Stability against breakup of p p K⁻ K⁻ K⁻

Five point charges move in continuous three-dimensional space, with H = Σ pᵢ²/2mᵢ + Σᵢ<ⱼ qᵢqⱼ/rᵢⱼ and ħ = 1. Particles 1 to 5 are p, p, K⁻, K⁻, K⁻, with charges +1, +1, −1, −1, −1 and masses 8.88, 8.88, 4.672, 4.672, 4.672 in muon masses, so that energies are in muonic hartree. Only Coulomb forces act, and nothing decays. E is the bottom of the spectrum, at zero total momentum. No exclusion principle is imposed, as if identical particles were bosons or all had different internal states. Labels such as 13 name groups of particles. Is there a bound state, and by how much?

All bounds are rounded outwards (lower ones down, upper ones up). Percentages come from the printed numbers and, except the first trial function's, are rounded down.

By the HVZ theorem the continuum starts at the lowest breakup into two fragments. A trial energy proves binding only against lower bounds on those. A fragment with no attraction counts as 0, and a pair with attraction −g/r and ν = 1/mᵢ + 1/mⱼ has −g²/(2ν). Triples are bounded below by a verified local energy (Barta) or by their pairs, and quadruples by a splitting into triples or by H₂'s clamped-nuclei curve. Upper bounds come from Gaussians or from their own breakups. Rounded outwards:
13 (p K⁻), 14, 15, 23, 24, 25: g = 1, ν = 1/8.88 + 1/4.672, energy [−1.5307, −1.5306]
123 (p p K⁻), 124, 125: [−1.6297, −1.6180], at least 5.7% below its pair 13
134 (p K⁻ K⁻), 135, 145, 234, 235, 245: [−1.6115, −1.5997], at least 4.5% below its pair 13
1234 (p p K⁻ K⁻), 1235, 1245: [−3.4907, −3.1728]
1345 (p K⁻ K⁻ K⁻), 2345: [−2.2998, −1.5997]

The breakups, up to symmetry, are:
fragments | their charges | energy
1234 + 5 | 0, −1 | [−3.4907, −3.1728]
134 + 25 | −1, 0 | [−3.1422, −3.1303]
123 + 45 | +1, −2 | [−1.6297, −1.6180]
1345 + 2 | −2, +1 | [−2.2998, −1.5997]
345 + 12 | −3, +2 | 0
The lowest is 1234 + 5.

A first trial function is exp(−Σ aᵢⱼrᵢⱼ²), with a₁₃ = a₁₄ = a₁₅ = a₂₃ = a₂₄ = a₂₅ = 0.72 and the rest zero. Its kinetic energy is (3/2)Σaν ≈ (3/2)(6 × 0.72 × 0.3267) ≈ 2.12. Each ⟨1/r⟩ is √(8/(πΩ)), where Ω is the pair's resistance in a network of conductances aᵢⱼ: Ω₁₂ = 0.9259, Ω₁₃ = Ω₁₄ = Ω₁₅ = Ω₂₃ = Ω₂₄ = Ω₂₅ = 0.9259, Ω₃₄ = Ω₃₅ = Ω₄₅ = 1.389. The potential energy is 1.658 − 6 × 1.658 + 3 × 1.354 ≈ −4.23. The total, about −2.11, is 40% short of −3.4907.

Sums of such Gaussians, symmetrized and with every aᵢⱼ locally optimized as a random search adds terms, under a growing cap on their widths, give in ball arithmetic the upper bounds U. Margins are relative, and rounded down.
Gaussians | U | margin below −3.4907 | below −3.1728 (no proof) | seconds
1 | −3.00 | −14.1% | −5.45% | 0.1
4 | −3.30 | −5.47% | 4.00% | 0.5
12 | −3.40 | −2.60% | 7.16% | 2.2
35 | −3.4199 | −2.03% | 7.78% | 6.3
100 | −3.4231 | −1.94% | 7.88% | 19
300 | −3.4235 | −1.93% | 7.90% | 110

The best U is 0.25 below the fragments' own upper bound, but two upper bounds prove nothing. Binding stays unproved until 1234 + 5 can be shown to lie above −3.4235. A separate splitting of H into triples gives E ≥ −5.437, so the binding energy is at most 2.27.

In the last trial state (⟨1/r⟩ is rounded so as to raise the energy, and ⟨r⟩ is uncertified):
pairs | qᵢqⱼ | ⟨1/r⟩ | ⟨r⟩ | ⟨r⟩ of the pair alone
12 | +1 | 1.5050 | 0.842 | –
13, 14, 15, 23, 24, 25 | −1 | 1.9877 | 0.807 | 0.490
34, 35, 45 | +1 | 1.1916 | 1.09 | –